C–H stretches of 3-fluoropropyne with 2 quanta

In 3-fluoropropyne (SMILES C#CCF), take 2 C–H bonds that share their C atom, namely those of the CH₂ group, and no other motion. With Δrᵢ a bond's extension and Morse parameters a = 1.96 Å⁻¹, let xᵢ = aᵢΔrᵢ ∈ ℝ, pᵢ = −i∂/∂xᵢ and yᵢ = 1 − exp(−xᵢ). Masses, angles and B3LYP/def2-SVP force constants, rounded, give in cm⁻¹

H = 69.7(p₁² + p₂²) − 3.33p₁p₂ + 33700(y₁² + y₂²) + 720y₁y₂.

With eigenvalues E₀ ≤ E₁ ≤ … counted by multiplicity, enclose the cluster E₃ to E₅, in which the bonds share 2 quanta. All claims are about this model, not about experiment.

Bounds, including derived ones and the highest Ritz value, are rounded outwards (lower ones down, upper ones up), and the fraction paid for each cross term is rounded up. Percentages come from the printed numbers.

Uncoupled, the Morse levels are 3065.218(v + ½) − 69.7(v + ½)². In products of those states the cluster's diagonal energies are 8744.5 for |20⟩, |02⟩; 8885.4 for |11⟩. Moving one quantum gives elements such as ⟨20|H|11⟩ = −25.7; for harmonic bonds 1 and 2 with a single quantum it would be −1.665·21.99 + 360/21.99 = −20.2, where 21.99 is √(33700/69.7). The eigenvalues of this block are the usual local-mode estimate, and are not bounds.

To count levels, pay for each cross term out of its two squares (2|ab| ≤ a² + b²). That leaves 0.976 of the pᵢ² terms and 0.989 of the yᵢ² terms, so H is at least a sum of Morse oscillators with levels 3011.511(v + ½) − 68.0272(v + ½)². It gives E₃ ≥ 8592.3, which is 141 too low. But it has just 6 states with at most 2 quanta, and the lowest of the others, |03⟩, proves E₆ ≥ 11195.7.

That is 2301 above the highest Ritz value in those 6 products, 8894.55, so Temple's inequality, with that Ritz vector's variance, gives E₅ ≥ 8890.30. For the other levels it would divide by spacings inside the cluster. Lehmann's method needs only the outer gap: if (H − λ)(H − 11195.7) is negative on a j-dimensional space, then E_(6−j) > λ. The table gives the distance between Lehmann's and Ritz's bounds before rounding, for three levels and for the widest in the cluster, which is also given relative to the cluster's spread of 159.

quanta in the basis | functions | E₀ | E₃ | E₅ | widest | widest/spread | time
≤ 2 | 6 | 0.030 | 3.1 | 4.2 | 4.2 | 2.6% | 20 ms
≤ 4 | 15 | 0.00023 | 0.54 | 0.46 | 0.54 | 0.34% | 20 ms
≤ 6 | 28 | 4.3×10⁻⁶ | 0.0096 | 0.0073 | 0.0096 | 0.0060% | 20 ms
≤ 8 | 45 | 2.1×10⁻⁷ | 0.00026 | 0.00022 | 0.00026 | 0.00016% | 40 ms

The best enclosures are 3030.29195 ≤ E₀ ≤ 3030.29196 and the following. The last column is the Ritz state's weight on products with all quanta in one bond, uncertified.

level | enclosure | block's eigenvalue | which is | weight
E₃ | [8733.51423, 8733.51450] | 8734.83 | too high | 0.94
E₄ | [8744.00847, 8744.00874] | 8745.32 | too high | 1.00
E₅ | [8892.82943, 8892.82966] | 8894.13 | too high | 0.06

The same calculation encloses the lower clusters. The lowest 2 levels of a cluster span [37.751, 37.752] with 1 quantum and [10.493, 10.495] with 2. So for these C–H bonds the span provably shrinks from 1 to 2 quanta.

Gaps and ratios use the printed bounds unless stated. Intermediate decimals and uncertified values are each rounded from full precision.